Where Temple's bound loses for ¹Σg⁺, ³Σu⁺ and ¹Σu⁺ in O₂¹⁴⁺ at R = 1.25 bohr

Two electrons move in the continuum around fixed nuclei: O(1) and O(2) are a distance R apart, where R = 1.25. In atomic units Ĥ = h₁ + h₂ + 1/r₁₂, with h = −∇²/2 − 8/r_O(1) − 8/r_O(2). Energies omit the nuclear repulsion, 64/1.25 = 51.2. The point group is D∞h, of whose rotations about the z axis only multiples of 45° are used to sort the states. In each of the sectors ¹Σg⁺ (totally symmetric), ³Σu⁺ (transforming like z) and ¹Σu⁺, the levels are E₀ ≤ E₁ ≤ …, with each multiplet counted once. How is a trial function's residual spread over kinetic energy, and what does weighting it gain?

Bounds are rounded outwards (lower ones and ρ down, upper ones up), and gaps and percentages come from the printed numbers. Gaps, w and w·m are rounded up, and shares of ‖r‖² down.

Certified lower bounds on the levels of h include −38.474 (1σg), −38.431 (1σu), −17.483 (2σg) and −13.105 (3σg). Their sums bound the levels of Ĥ, as the repulsion is positive. Bazley's projection, 1/r₁₂ ≥ (Q r₁₂ Q)⁻¹ with Q spanned by the pairs of 25 orbitals, restores part of it:

sector | some low configurations without repulsion | Bazley's E₀ ≥ | Bazley's E₁ ≥
¹Σg⁺ | (1σg)² −76.948, (1σu)² −76.862, 1σg 2σg −55.957 | −76.099 | −72.608
³Σu⁺ | 1σg 1σu −76.905, 1σu 2σg −55.914, 1σu 3σg −51.536 | −76.099 | −54.518
¹Σu⁺ | 1σg 1σu −76.905, 1σu 2σg −55.914, 1σu 3σg −51.536 | −72.609 | −54.412

For a normalized ψ of K symmetrized correlated Gaussians, λ = ⟨Ĥ⟩ is an upper bound and r = (Ĥ − λ)ψ is the residual. If λ < ρ ≤ E₁, then (Ĥ − E₀)(Ĥ − ρ) ≥ 0, which gives Temple's E₀ ≥ λ − ‖r‖²/(ρ − λ). Even with half its kinetic energy, h is certified to stay above −84. So with T the electrons' kinetic energy and any s > 0, Ĥ + c ≥ (T + s)/2 for c = 168 + s/2. Dividing the product by Ĥ + c discounts the residual's short wavelengths, and gives the weighted bound E₀ ≥ λ − μ(ρ + c)/(ρ − λ) for a certified μ ≥ 2⟨r|(T + s)⁻¹|r⟩. Both norms are rounded up far enough to cover the rounding of λ.

Both norms come from m(t) = ⟨r|exp(−tT)|r⟩, in which kinetic energies above about 1/t are damped: ‖r‖² = m(0), and μ must be at least 2∫exp(−st)m(t)dt over t > 0. That integrand is convex, so trapezoids overestimate it, and any μ ≥ Σ w·m will do. The weight w is exp(−st) times the lengths of the intervals beside t, with 2/s for the unbounded one. Each sector's first table has m for several bases, and that sum for the largest, all rounded up. Its second compares some smaller bases' gaps with their error, estimated by the height δ of their λ above the best one.

¹Σg⁺ has ρ = −72.61, s = 50 and c = 193:

t | m, K = 4 | m, K = 16 | m, K = 64 | w | w·m
0 | 1480 | 200 | 27.3 | 5.00×10⁻⁸ | 1.37×10⁻⁶
5×10⁻⁸ | not computed | not computed | 3.57 | 2.00×10⁻⁷ | 7.14×10⁻⁷
2×10⁻⁷ | not computed | not computed | 0.713 | 9.50×10⁻⁷ | 6.78×10⁻⁷
1×10⁻⁶ | not computed | 63.4 | 0.145 | 4.80×10⁻⁶ | 6.96×10⁻⁷
5×10⁻⁶ | not computed | 16.2 | 0.0439 | 1.90×10⁻⁵ | 8.35×10⁻⁷
2×10⁻⁵ | 866 | 4.97 | 0.0148 | 9.50×10⁻⁵ | 1.41×10⁻⁶
0.0001 | 413 | 1.44 | 0.00370 | 0.000478 | 1.77×10⁻⁶
0.0005 | 84.4 | 0.294 | 0.000934 | 0.00186 | 1.74×10⁻⁶
0.002 | 19.2 | 0.0671 | 0.000291 | 0.00860 | 2.51×10⁻⁶
0.01 | 2.39 | 0.0132 | 5.98×10⁻⁵ | 0.0292 | 1.75×10⁻⁶

The sum is at most 1.35×10⁻⁵. With μ = 1.35×10⁻⁵ and λ = −76.023948 the gap is 1.35×10⁻⁵·120.39/3.413948 ≤ 0.000477, against Temple's 27.3/3.413948 ≤ 8.00. So E₀ ∈ [−76.024425, −76.023948].

K | λ | δ | ‖r‖² | μ | Temple gap/δ | weighted gap/δ
2 | −74.645 | 1.38 | 2210 | 2.90 | 787 | 124
4 | −75.713 | 0.311 | 1480 | 0.704 | 1534 | 88
8 | −76.005 | 0.0189 | 471 | 0.0443 | 7340 | 83

³Σu⁺ has ρ = −54.52, s = 50 and c = 193:

t | m, K = 4 | m, K = 16 | m, K = 64 | w | w·m
0 | 1480 | 180 | 25.0 | 1.00×10⁻⁸ | 2.50×10⁻⁷
1×10⁻⁸ | not computed | not computed | 9.83 | 5.00×10⁻⁸ | 4.92×10⁻⁷
5×10⁻⁸ | not computed | not computed | 2.70 | 1.90×10⁻⁷ | 5.13×10⁻⁷
2×10⁻⁷ | not computed | not computed | 0.468 | 9.50×10⁻⁷ | 4.45×10⁻⁷
1×10⁻⁶ | not computed | 51.0 | 0.0736 | 4.80×10⁻⁶ | 3.54×10⁻⁷
5×10⁻⁶ | not computed | 14.3 | 0.0194 | 1.90×10⁻⁵ | 3.69×10⁻⁷
2×10⁻⁵ | 866 | 4.71 | 0.00659 | 9.50×10⁻⁵ | 6.27×10⁻⁷
0.0001 | 413 | 1.11 | 0.00140 | 0.000478 | 6.70×10⁻⁷
0.0005 | 84.4 | 0.225 | 0.000301 | 0.00186 | 5.60×10⁻⁷
0.002 | 19.2 | 0.0569 | 8.72×10⁻⁵ | 0.00860 | 7.50×10⁻⁷
0.01 | 2.39 | 0.00773 | 1.44×10⁻⁵ | 0.0292 | 4.21×10⁻⁷

The sum is at most 5.46×10⁻⁶. With μ = 5.46×10⁻⁶ and λ = −76.0233662 the gap is 5.46×10⁻⁶·138.48/21.5033662 ≤ 0.0000352, against Temple's 25.0/21.5033662 ≤ 1.17. So E₀ ∈ [−76.0234014, −76.0233662].

K | λ | δ | ‖r‖² | μ | Temple gap/δ | weighted gap/δ
1 | −69.941 | 6.08 | 2540 | 10.6 | 27 | 16
2 | −74.645 | 1.38 | 2210 | 2.90 | 80 | 14
4 | −75.713 | 0.310 | 1480 | 0.704 | 225 | 15
8 | −76.005 | 0.0184 | 471 | 0.0442 | 1191 | 15
16 | −76.0222 | 0.00117 | 180 | 0.00281 | 7155 | 15

¹Σu⁺ has ρ = −54.42, s = 50 and c = 193:

t | m, K = 8 | m, K = 32 | m, K = 128 | w | w·m
0 | 463 | 71.6 | 18.4 | 1.00×10⁻⁸ | 1.84×10⁻⁷
1×10⁻⁸ | not computed | not computed | 5.57 | 5.00×10⁻⁸ | 2.79×10⁻⁷
5×10⁻⁸ | not computed | not computed | 1.14 | 1.90×10⁻⁷ | 2.17×10⁻⁷
2×10⁻⁷ | not computed | not computed | 0.142 | 9.50×10⁻⁷ | 1.35×10⁻⁷
1×10⁻⁶ | not computed | 4.84 | 0.0213 | 4.80×10⁻⁶ | 1.03×10⁻⁷
5×10⁻⁶ | not computed | 1.67 | 0.00751 | 1.90×10⁻⁵ | 1.43×10⁻⁷
2×10⁻⁵ | 75.5 | 0.724 | 0.00328 | 9.50×10⁻⁵ | 3.12×10⁻⁷
0.0001 | 25.1 | 0.208 | 0.00112 | 0.000478 | 5.36×10⁻⁷
0.0005 | 7.39 | 0.0524 | 0.000330 | 0.00186 | 6.14×10⁻⁷
0.002 | 1.90 | 0.0125 | 8.53×10⁻⁵ | 0.00860 | 7.34×10⁻⁷
0.01 | 0.231 | 0.00184 | 8.94×10⁻⁶ | 0.0292 | 2.62×10⁻⁷

The sum is at most 3.52×10⁻⁶. With μ = 3.52×10⁻⁶ and λ = −71.9942434 the gap is 3.52×10⁻⁶·138.58/17.5742434 ≤ 0.0000278, against Temple's 18.4/17.5742434 ≤ 1.05. So E₀ ∈ [−71.9942712, −71.9942434].

K | λ | δ | ‖r‖² | μ | Temple gap/δ | weighted gap/δ
2 | −70.637 | 1.36 | 2050 | 2.79 | 93 | 18
4 | −71.668 | 0.326 | 1400 | 0.722 | 249 | 18
8 | −71.967 | 0.0272 | 463 | 0.0654 | 970 | 19
16 | −71.9913 | 0.00294 | 239 | 0.00673 | 4626 | 18
32 | −71.99403 | 0.000213 | 71.6 | 0.000554 | 19128 | 21

At most 2.72 m(t) of ‖r‖² can lie at kinetic energies T < 1/t, so the rest lies higher. That share is shown for the largest basis, using a lower bound on its ‖r‖². The table also gives the factors by which the error and the two norms fall as K grows, and the enclosure's width relative to the ionization energy (the ion's ground energy, from a separate trial function, less this level's upper bound: −38.436 + 76.023 = 37.587 for ¹Σg⁺, −38.436 + 76.023 = 37.587 for ³Σu⁺, −38.436 + 71.994 = 33.558 for ¹Σu⁺).

sector | share of ‖r‖² | K | δ falls by | μ by | ‖r‖² by | width | seconds for the largest basis
¹Σg⁺ | 1 − 2.72·0.713/27.2 ≥ 92% at T > 5000000 | 2 → 8 | 73 | 65 | 4.7 | 0.0013% | 5.9
³Σu⁺ | 1 − 2.72·2.70/24.9 ≥ 70% at T > 20000000 | 4 → 16 | 265 | 251 | 8.2 | 0.000094% | 6.0
¹Σu⁺ | 1 − 2.72·1.14/18.3 ≥ 83% at T > 20000000 | 8 → 32 | 128 | 118 | 6.5 | 0.000083% | 16